Extended Bose–Hubbard model on the body-centred cubic lattice at filling 1

Each site of the infinite body-centred cubic lattice holds any number of bosons, n = b†b. A site has 8 neighbours.
H = −Σ_⟨ij⟩ K_ij + ½ Σ_⟨ij⟩ n_i n_j + Σ u_i, with K_ij = b_i†b_j + h.c. and u = 5n(n − 1).
Bound e, the lowest energy per site at mean density ⟨n⟩ = 1.

Bounds and percentage ranges are rounded outwards (lower ends down, upper ends up). Gaps and other percentages come from the printed numbers.

Anderson's bound writes H as a sum of overlapping cluster Hamiltonians h, each at least its lowest level. Single bonds need no chemical potential here. Each h conserves N = Σ n, so small N can be diagonalized (levels at or near the minimum are rounded down, to certified floors). For the tail of large N, h is bounded by a sum of one-site floors, since ±K_ij ≤ n_i + n_j, and n_i n_j ≥ 0.
A bond has h = −K₁₂ + ½n₁n₂ + (1/8)(u₁ + u₂). On |1, 1⟩, |2, 0⟩ (symmetrized) it is [1/2, −2; −2, 5/4]. For N = 0…4 the lowest levels are 0, −1, −1.1599, −0.462, 1.098. For whole n the floor is 0.625n² − 1.625n ≥ n − 2.75 on each end, so h ≥ N − 5.5, which is at least −0.5 from N = 5 on. So e ≥ 4 × (−1.1599) ≥ −4.640.

For the star of bonds around a site, let h be 0.57u − 1.99n at the centre, plus the mean of 0.43u − 0.98n − 4K + 2n n_centre over its 8 neighbours. For N = 0…11 the lowest levels are 0, −2.751, −3.727, −4.413, −4.923, −5.301, −5.57, −5.743, −5.8276, −5.8272, −5.744, −5.581, and none is below −5.338 from there to N = 28. For whole n the floor is 2.85n² − 8.84n ≥ n − 8.28 on the centre and 0.26875n² − 0.89125n ≥ n − 3.265 on each of 8 tips, so h ≥ N − 34.4, which is at least −5.4 from N = 29 on. The stars add up to H with u replaced by u − 2.97n, so e ≥ 2.97 − 5.8276 ≥ −2.858.

Trial states bound e from above. The best Gutzwiller product of one-site states that was found has probabilities P(0), P(1), … ≈ 0.245, 0.535, 0.197, 0.022, 0.001, <0.001, … with |⟨b⟩| = 0.95. From its unrounded amplitudes, on-site energy 2.6965, neighbours' interaction 2 and hopping −7.1471 give e ≤ −2.450. Products of clusters of 2 sites, holding 1/8 of the bonds, give −2.465. Those of 4 sites, holding 1/4 of the bonds, give −2.480.

In the table, a cluster's bonds first have equal weights within a class, each with its share of its ends. Then each u, n, K_ij and n_i n_j gets its own weight. The chemical potential is optimized for every entry. Sectors up to the listed N are certified one by one, on symmetric states, which hold the lowest level by Perron–Frobenius. Gaps from the reweighted bounds to −2.480 are relative to T = 7.15, the size of the hopping energy in the cluster product.
clusters | sites | N ≤ | states in the largest sector | e ≥ (equal) | e ≥ (reweighted) | gap | seconds
bonds | 2 | 24 | 13 | −4.640 | −4.640 | 30% | 0.04
4-rings | 4, 4 | 10 | 47 | −3.521 | −3.521 | 15% | 0.1
stars | 9 | 34 | 29647 | −2.868 | −2.858 | 5.3% | 17

Once averaged over the lattice's symmetries, a state has the same ⟨n⟩, ⟨u⟩ and ⟨K⟩ throughout each class, and reweighting exploits that. The optimum of the equally weighted stars has these uncertified averages:
part | averages | its best share of the class's u or K
α: 1 site of degree 8 | ⟨n⟩ = 1.00, ⟨u⟩ = 2.71 | 0.57
β: 8 sites of degree 1 | ⟨n⟩ = 1.00, ⟨u⟩ = 2.43 | 0.43
8 bonds α–β | ⟨K⟩ = 1.83 | 1.00
After reweighting, ⟨u⟩ = 2.58 on sites and ⟨K⟩ = 1.83 on bonds. Leaving the weights of n or of u unoptimized gives −2.860 or −2.868. With all weights free, also making equivalent sites agree on every P(n) up to n = 4 adds nothing visible. At the reweighted optimum (−2.858) the 9-site cluster has N = 9, and P(n) ≈ 0.237, 0.547, 0.197, 0.019, <0.001, … on a site of degree 8, against 0.244, 0.536, 0.197, 0.022, 0.001, <0.001, … in the cluster product. Thus −2.858 ≤ e ≤ −2.480, and the Gutzwiller bound is too high by 0.41% to 5.8% of T.

With the hopping scaled by s, using reweighted 4-rings:
s | e ≥ | Gutzwiller e ≤ | its largest |⟨b⟩|
1/4 | 1.471 | 1.967 | 0.47
1/2 | 0.060 | 0.873 | 0.85
3/4 | −1.677 | −0.709 | 0.92
5/4 | −5.413 | −4.268 | 0.96
3/2 | −7.334 | −6.131 | 0.97
2 | −11.222 | −9.936 | 0.98
As e is concave in s, the true hopping energy at s = 1 is at least (−11.222 + 2.48)/1 = −8.742 and at most (−2.48 − 1.471)/0.75 = −5.268.